Counting the bound states of a well between two plateaus

A particle on the line has H = −d²/dx² + V with V = −(1/2) tanh⁴x + 8 tanh²x − 4 tanh x (ħ²/2m = 1). How many levels E₀ < E₁ < … lie below the continuum? Also enclose the highest of them.

Bounds are rounded outwards (lower ones down, upper ones up). Gaps and percentages come from the rounded numbers as printed.

Put t = tanh x ∈ (−1, 1), so that t′ = 1 − t² and V = −t⁴/2 + 8t² − 4t, which tends to 23/2 on the left and 7/2 on the right. The continuum starts at 7/2, which is also the min–max value of any level that doesn't exist.

The Rosen–Morse potential V₀ = 117t²/16 − 27t/8 has levels eₙ = 117/16 − (9/4 − n)² − (729/256)/(9/4 − n)² while 9/4 − n > 3√3/4, and a continuum from 63/16. Since
  V − V₀ + 7/16 = −t⁴/2 + 11t²/16 − 5t/8 + 7/16 = (1 − t)[(t − 1/5)²(t/2 + 7/10) + (29t/400 + 819/2000)] ≥ 0
min–max gives E₁ ≥ 63/16 − 7/16 = 7/2. So there is at most one level.

Take ψ = φ = e^x·(sech x)^(5/2), so that ψ′/φ = 1 − 5t/2. Averaging over the normalized φ², (n + 5)⟨tⁿ⁺¹⟩ = n⟨tⁿ⁻¹⟩ + 2⟨tⁿ⟩, so ⟨t⟩ = 2/5, ⟨t²⟩ = 3/10 and ⟨t⁴⟩ = 13/80. Then
  kinetic = ⟨25t²/4 − 5t + 1⟩ = 15/8 − 2 + 1 = 7/8
  potential = ⟨−t⁴/2 + 8t² − 4t⟩ = −13/160 + 12/5 − 8/5 = 23/32
and E₀ ≤ 7/8 + 23/32 = 51/32 < 1.594. That is below 7/2, so the count is exactly one.

For real W(x), integrating ‖ψ′ + Wψ‖² by parts gives H = A†A + U, with A = d/dx + W and U = V + W′ − W². As A†A ≥ 0, E₀ ≥ inf U, and a number lies under U if the difference can be written with no negative term. With W = bt + a, U = −t⁴/2 + (−b² − b + 8)t² − (2ab + 4)t + b − a², and inf U is largest near a = −0.851 and b = 2.26. For W = 9t/4 − 17/20,
  W′ = 9/4 − 9t²/4 and W² = 81t²/16 − 153t/40 + 289/400
  U = −t⁴/2 + 11t²/16 − 7t/40 + 611/400
  U − 303/200 = −t⁴/2 + 11t²/16 − 7t/40 + 1/80 = (t − 1/8)²[(1 − t)(t/2 + 5/8) + 317/10880] + (27/2720)(t − 23/48)² ≥ 0
so E₀ ≥ 303/200 = 1.515.

So 1.515 ≤ E₀ ≤ 1.594, a gap of 4.1% of its binding energy (1.92). Numerically (uncertified) E₀ ≈ 1.5846. On the same scale the lower bound misses it by 3.6%, and the upper by 0.49%.